The spinless Salpeter equation for two quarks of mass 5 GeV in the Cornell potential

In the continuum in three dimensions (ħ = c = 1, r in GeV⁻¹), H = 2√(p² + 25) + V(r), with V = −0.6/r + 0.2r. Bound the lowest level E for ℓ = 0, 1 and 3. Gaps are relative to the kinetic energy, without the rest mass.

Bounds are rounded outwards (lower ones down, upper ones up). Gaps and other percentages come from the printed numbers.

Two local substitutes for the root give lower bounds. One is Herbst's inequality, which in the sector ℓ is |p| ≥ C/r with C = 2Γ(ℓ/2 + 1)²/Γ(ℓ/2 + ½)². It's applied after √(p² + 25) ≥ s|p| + 5√(1 − s²) for any s in [0, 1]. The other uses that the square root is operator monotone: for any φ(r), 25 + p² ≥ M = 25 + φ′ + (2ℓ + 2)φ/r − φ², so H ≥ V + 2√M if M ≥ 0. From above, the root lies below each tangent (25 + p² + μ²)/(2μ), which gives a Schrödinger operator, and Ritz's method can take it exactly in momentum space. All bounds are proved in interval arithmetic. Brackets show the gap to the best bound on the other side.

For ℓ = 0, where the kinetic energy is about 0.774 (uncertified):
- With C = 2/π and s = 0.48, V + 0.96C/r ≥ 0.0944, with its minimum at r ≈ 0.24, and the mass adds about 8.7727, so E ≥ 8.867 (103%).
- φ = 0.5/r gives M = 0.25/r² + 25 and E ≥ 8.02 (213%), tightest at r ≈ 0.13.
- φ = 0.123/r + 1.76r/(0.02 + r) gives M = 0.107871/r² + 25 + 4.84704/(0.02 + r) − 1.76r/(0.02 + r)² − 3.0976r²/(0.02 + r)² and E ≥ 9.601 (8.3%), tightest at r ≈ 0.55.
- φ = 0.134/r + 1.613r/(0.02 + r) + 0.53r/√(4 + r²) gives M = 0.116044/r² + 25 + 4.406716/(0.02 + r) + 1.44796/√(4 + r²) − 1.613r/(0.02 + r)² − 2.601769r²/(0.02 + r)² − 1.70978r²/((0.02 + r)√(4 + r²)) − 0.2809r²/(4 + r²) − 0.53r²/(4 + r²)^(3/2) and E ≥ 9.635 (3.9%), tightest at r ≈ 0.86.
- The best φ solves a Klein–Gordon problem: a validated node count shows 25 + p² ≥ max(9.642 − V, 0)²/4, so E ≥ 9.642 (3.0%).
- The nonrelativistic tangent μ = 5 adds 10 to the level of p²/5 + V, at most −0.2693, so E ≤ 9.731 (11%).
- The tangent μ = 5.32 adds about 10.0192 to the level of p²/5.32 + V, at most −0.3075, so E ≤ 9.712 (9.0%).
- The radial function e^(−2r) has ⟨V⟩ ≈ −1.0500 and ⟨p²⟩ = 4, so Jensen's inequality would put its kinetic term below 10.7704. Its momentum density, ∝ p²/(p² + 4)⁴, gives about 10.7225, so E ≤ 9.673 (4.0%).
- Polynomials of 4, 6 and 8 terms times e^(−4r) give E ≤ 9.67021, 9.66560 and 9.66503 (1 s).
So 9.642 ≤ E ≤ 9.66503, a gap of 3.0%. The last Ritz step gained 2.5% of that.

For ℓ = 1, where the kinetic energy is about 0.393 (uncertified):
- With C = π/2 and s = 0.27, V + 0.54C/r ≥ 0.4456, with its minimum at r ≈ 1.1, and the mass adds about 9.6286, so E ≥ 10.074 (59%).
- φ = 1.5/r gives M = 2.25/r² + 25 and E ≥ 10.038 (68%), tightest at r ≈ 1.1.
- φ = 0.35/r + 2.62r/(2 + r) gives M = 0.9275/r² + 25 + 11.266/(2 + r) − 2.62r/(2 + r)² − 6.8644r²/(2 + r)² and E ≥ 10.2989 (1.8%), tightest at r ≈ 0.81 and 2.1.
- φ = 0.27/r + 4.9r/(2 + r) − 1.549r/√(4 + r²) gives M = 0.7371/r² + 25 − 6.90854/√(4 + r²) + 21.854/(2 + r) − 2.399401r²/(4 + r²) + 15.1802r²/((2 + r)√(4 + r²)) − 4.9r/(2 + r)² − 24.01r²/(2 + r)² + 1.549r²/(4 + r²)^(3/2) and E ≥ 10.3033 (0.69%), tightest at r ≈ 0.92 and 2.8.
- The best φ gives E ≥ 10.30580 (0.053%).
- The nonrelativistic tangent μ = 5 adds 10 to the level of p²/5 + V, at most 0.318122, so E ≤ 10.31813 (3.1%).
- The tangent μ = 5.19 adds about 10.006956 to the level of p²/5.19 + V, at most 0.304002, so E ≤ 10.31096 (1.3%).
- The radial function r e^(−1.5r) has ⟨V⟩ = −7/60 ≈ −0.116667 and ⟨p²⟩ = 2.25, so Jensen's inequality would put its kinetic term below 10.440307. Its momentum density, ∝ p⁴/(p² + 2.25)⁶, gives about 10.430652, so E ≤ 10.31399 (2.1%).
- Polynomials of 4, 6 and 8 terms times r e^(−3r) give E ≤ 10.3077169, 10.3060092 and 10.3060082 (1.1 s).
So 10.30580 ≤ E ≤ 10.3060082, a gap of 0.053%. The last Ritz step gained 0.48% of that.

For ℓ = 3, where the kinetic energy is about 0.418 (uncertified):
- With C = 9π/8 and s = 0.27, V + 0.54C/r ≥ 1.0231, with its minimum at r ≈ 2.6, and the mass adds about 9.6286, so E ≥ 10.651 (35%).
- φ = 4/r gives M = 12/r² + 25 and E ≥ 10.636 (39%), tightest at r ≈ 2.5.
- φ = 0.42/r + 0.5897r e^(−0.1r) gives M = 2.7636/r² + 25 + 4.811952e^(−0.1r) − 0.05897r e^(−0.1r) − 0.34774609r²e^(−0.2r) and E ≥ 10.7960 (0.45%), tightest at r ≈ 2.0 and 3.6.
- φ = 0.244/r + 1.76r e^(−0.1r) − 4.9437r/√(25 + r²) gives M = 1.648464/r² + 25 + 14.98112e^(−0.1r) − 0.176r e^(−0.1r) − 3.0976r²e^(−0.2r) − 42.0807744/√(25 + r²) + 17.401824r²e^(−0.1r)/√(25 + r²) − 24.44016969r²/(25 + r²) + 4.9437r²/(25 + r²)^(3/2) and E ≥ 10.79725 (0.15%), tightest at r ≈ 1.9 and 3.6.
- The best φ gives E ≥ 10.797857 (0.0086%).
- The nonrelativistic tangent μ = 5 adds 10 to the level of p²/5 + V, at most 0.8086399, so E ≤ 10.808640 (2.6%).
- The tangent μ = 5.21 adds about 10.0084645 to the level of p²/5.21 + V, at most 0.7917865, so E ≤ 10.800251 (0.57%).
- The radial function r³ e^(−1.5r) has ⟨V⟩ = 3/8 ≈ 0.3750000 and ⟨p²⟩ = 2.25, so Jensen's inequality would put its kinetic term below 10.4403066. Its momentum density, ∝ p⁸/(p² + 2.25)¹⁰, gives about 10.4356070, so E ≤ 10.810607 (3.1%).
- Polynomials of 4, 6 and 8 terms times r³ e^(−2.5r) give E ≤ 10.7979746, 10.7978948 and 10.7978930 (1.1 s).
So 10.797857 ≤ E ≤ 10.7978930, a gap of 0.0086%. The last Ritz step gained 5.0% of that.

The step from ℓ = 0 to ℓ = 1 is therefore between 0.640 and 0.665 GeV.